Where Temple's bound loses for ¹Σ⁺, ³Σ⁺ and ³Π in LiHe₃⁷⁺ (line with spacings R, 2R/3 and R, R = 1 bohr)

Two electrons move in the continuum around fixed nuclei: Li, He(1), He(2) and He(3) lie on a line in that order, with spacings R, 2R/3 and R, where R = 1. In atomic units Ĥ = h₁ + h₂ + 1/r₁₂, with h = −∇²/2 − 3/r_Li − 2/r_He(1) − 2/r_He(2) − 2/r_He(3). Energies omit the nuclear repulsion, 4/0.6667 + 4/1 + 6/1 + 4/1.6667 + 6/1.6667 + 6/2.6667 ≈ 24.250. The point group is C∞v, of whose rotations about the z axis only multiples of 45° are used to sort the states. In each of the sectors ¹Σ⁺ (totally symmetric), ³Σ⁺ and ³Π (transforming like x), the levels are E₀ ≤ E₁ ≤ …, with each multiplet counted once. How is a trial function's residual spread over kinetic energy, and what does weighting it gain?

Bounds are rounded outwards (lower ones and ρ down, upper ones up), and gaps and percentages come from the printed numbers. Gaps, w and w·m are rounded up, and shares of ‖r‖² down.

Certified lower bounds on the levels of h include −9.371 (1σ), −8.185 (2σ), −6.378 (3σ), −5.063 (1π) and −3.919 (2π). Their sums bound the levels of Ĥ, as the repulsion is positive. Bazley's projection, 1/r₁₂ ≥ (Q r₁₂ Q)⁻¹ with Q spanned by the pairs of 38 orbitals, restores part of it:

sector | some low configurations without repulsion | Bazley's E₀ ≥ | Bazley's E₁ ≥
¹Σ⁺ | (1σ)² −18.742, 1σ 2σ −17.556, (2σ)² −16.370 | −17.553 | −16.197
³Σ⁺ | 1σ 2σ −17.556, 1σ 3σ −15.749, 2σ 3σ −14.563 | −16.809 | −15.022
³Π | 1σ 1π −14.434, 1σ 2π −13.290, 2σ 1π −13.248 | −13.642 | −12.668

For a normalized ψ of K symmetrized correlated Gaussians, λ = ⟨Ĥ⟩ is an upper bound and r = (Ĥ − λ)ψ is the residual. If λ < ρ ≤ E₁, then (Ĥ − E₀)(Ĥ − ρ) ≥ 0, which gives Temple's E₀ ≥ λ − ‖r‖²/(ρ − λ). Even with half its kinetic energy, h is certified to stay above −15.5. So with T the electrons' kinetic energy and any s > 0, Ĥ + c ≥ (T + s)/2 for c = 31 + s/2. Dividing the product by Ĥ + c discounts the residual's short wavelengths, and gives the weighted bound E₀ ≥ λ − μ(ρ + c)/(ρ − λ) for a certified μ ≥ 2⟨r|(T + s)⁻¹|r⟩. Both norms are rounded up far enough to cover the rounding of λ.

Both norms come from m(t) = ⟨r|exp(−tT)|r⟩, in which kinetic energies above about 1/t are damped: ‖r‖² = m(0), and μ must be at least 2∫exp(−st)m(t)dt over t > 0. That integrand is convex, so trapezoids overestimate it, and any μ ≥ Σ w·m will do. The weight w is exp(−st) times the lengths of the intervals beside t, with 2/s for the unbounded one. Each sector's first table has m for several bases, and that sum for the largest, all rounded up. Its second compares some smaller bases' gaps with their error, estimated by the height δ of their λ above the best one.

¹Σ⁺ has ρ = −16.197, s = 5 and c = 33.5:

t | m, K = 16 | m, K = 64 | m, K = 256 | w | w·m
0 | 14.9 | 4.63 | 0.690 | 5.00×10⁻⁶ | 3.45×10⁻⁶
5×10⁻⁶ | not computed | not computed | 0.0913 | 2.00×10⁻⁵ | 1.83×10⁻⁶
2×10⁻⁵ | not computed | not computed | 0.0375 | 9.50×10⁻⁵ | 3.57×10⁻⁶
0.0001 | not computed | 1.02 | 0.0118 | 0.000480 | 5.67×10⁻⁶
0.0005 | 5.80 | 0.333 | 0.00325 | 0.00190 | 6.18×10⁻⁶
0.002 | 2.61 | 0.120 | 0.00105 | 0.00941 | 9.89×10⁻⁶
0.01 | 0.766 | 0.0284 | 0.000241 | 0.0457 | 1.11×10⁻⁵
0.05 | 0.136 | 0.00394 | 2.74×10⁻⁵ | 0.148 | 4.06×10⁻⁶
0.2 | 0.0150 | 0.000347 | 2.70×10⁻⁶ | 0.203 | 5.49×10⁻⁷

The sum is at most 4.63×10⁻⁵. With μ = 4.63×10⁻⁵ and λ = −17.498654 the gap is 4.63×10⁻⁵·17.303/1.301654 ≤ 0.000616, against Temple's 0.690/1.301654 ≤ 0.531. So E₀ ∈ [−17.499270, −17.498654].

K | λ | δ | ‖r‖² | μ | Temple gap/δ | weighted gap/δ
4 | −17.089 | 0.410 | 25.6 | 0.634 | 70 | 30
8 | −17.339 | 0.160 | 22.5 | 0.313 | 123 | 30
16 | −17.450 | 0.0487 | 14.9 | 0.102 | 244 | 29
32 | −17.487 | 0.0117 | 8.79 | 0.0257 | 582 | 29
64 | −17.4968 | 0.00185 | 4.63 | 0.00468 | 1925 | 34

³Σ⁺ has ρ = −15.022, s = 5 and c = 33.5:

t | m, K = 16 | m, K = 64 | m, K = 256 | w | w·m
0 | 13.8 | 4.24 | 0.720 | 5.00×10⁻⁶ | 3.60×10⁻⁶
5×10⁻⁶ | not computed | not computed | 0.0631 | 2.00×10⁻⁵ | 1.27×10⁻⁶
2×10⁻⁵ | not computed | 1.53 | 0.0232 | 9.50×10⁻⁵ | 2.21×10⁻⁶
0.0001 | not computed | 0.569 | 0.00719 | 0.000480 | 3.46×10⁻⁶
0.0005 | 3.82 | 0.191 | 0.00209 | 0.00190 | 3.98×10⁻⁶
0.002 | 1.78 | 0.0682 | 0.000685 | 0.00941 | 6.45×10⁻⁶
0.01 | 0.590 | 0.0159 | 0.000142 | 0.0457 | 6.49×10⁻⁶
0.05 | 0.0971 | 0.00224 | 1.62×10⁻⁵ | 0.148 | 2.40×10⁻⁶
0.2 | 0.0129 | 0.000221 | 1.31×10⁻⁶ | 0.203 | 2.66×10⁻⁷

The sum is at most 3.02×10⁻⁵. With μ = 3.02×10⁻⁵ and λ = −16.792704 the gap is 3.02×10⁻⁵·18.478/1.770704 ≤ 0.000316, against Temple's 0.720/1.770704 ≤ 0.407. So E₀ ∈ [−16.793020, −16.792704].

K | λ | δ | ‖r‖² | μ | Temple gap/δ | weighted gap/δ
2 | −16.130 | 0.663 | 34.9 | 0.914 | 48 | 23
4 | −16.474 | 0.319 | 32.5 | 0.524 | 70 | 21
8 | −16.668 | 0.125 | 22.9 | 0.221 | 111 | 20
16 | −16.756 | 0.0367 | 13.8 | 0.0751 | 217 | 22
64 | −16.7916 | 0.00110 | 4.24 | 0.00262 | 2178 | 25

³Π has ρ = −12.668, s = 10 and c = 36 (its Gaussians also reach ³Φ, which Bazley's bound puts above −11.431):

t | m, K = 16 | m, K = 64 | m, K = 256 | w | w·m
0 | 7.08 | 1.96 | 0.353 | 2.00×10⁻⁵ | 7.06×10⁻⁶
2×10⁻⁵ | not computed | not computed | 0.0312 | 0.000100 | 3.12×10⁻⁶
0.0001 | not computed | 0.373 | 0.0130 | 0.000480 | 6.24×10⁻⁶
0.0005 | 2.67 | 0.151 | 0.00564 | 0.00190 | 1.08×10⁻⁵
0.002 | 1.13 | 0.0643 | 0.00278 | 0.00932 | 2.60×10⁻⁵
0.01 | 0.387 | 0.0202 | 0.00102 | 0.0435 | 4.44×10⁻⁵
0.05 | 0.0950 | 0.00349 | 0.000207 | 0.116 | 2.41×10⁻⁵
0.2 | 0.0123 | 0.000387 | 2.34×10⁻⁵ | 0.0474 | 1.11×10⁻⁶

The sum is at most 0.000123. With μ = 0.000123 and λ = −13.62147 the gap is 0.000123·23.332/0.95347 ≤ 0.00301, against Temple's 0.353/0.95347 ≤ 0.371. So E₀ ∈ [−13.62448, −13.62147].

K | λ | δ | ‖r‖² | μ | Temple gap/δ | weighted gap/δ
1 | −12.762 | 0.859 | 11.5 | 0.639 | 142 | 185
2 | −13.121 | 0.500 | 13.0 | 0.569 | 57 | 59
4 | −13.380 | 0.241 | 13.3 | 0.298 | 78 | 41
8 | −13.526 | 0.0955 | 10.4 | 0.125 | 127 | 36
16 | −13.592 | 0.0295 | 7.08 | 0.0477 | 260 | 41

At most 2.72 m(t) of ‖r‖² can lie at kinetic energies T < 1/t, so the rest lies higher. That share is shown for the largest basis, using a lower bound on its ‖r‖². The table also gives the factors by which the error and the two norms fall as K grows, and the enclosure's width relative to the ionization energy (the ion's ground energy, from a separate trial function, less this level's upper bound: −9.366 + 17.498 = 8.132 for ¹Σ⁺, −9.366 + 16.792 = 7.426 for ³Σ⁺, −9.366 + 13.621 = 4.255 for ³Π).

sector | share of ‖r‖² | K | δ falls by | μ by | ‖r‖² by | width | seconds for the largest basis
¹Σ⁺ | 1 − 2.72·0.0375/0.689 ≥ 85% at T > 50000 | 16 → 64 | 26 | 22 | 3.2 | 0.0076% | 60
³Σ⁺ | 1 − 2.72·0.0631/0.718 ≥ 76% at T > 200000 | 8 → 64 | 114 | 84 | 5.4 | 0.0043% | 62
³Π | 1 − 2.72·0.0312/0.352 ≥ 75% at T > 50000 | 4 → 16 | 8.2 | 6.2 | 1.9 | 0.071% | 100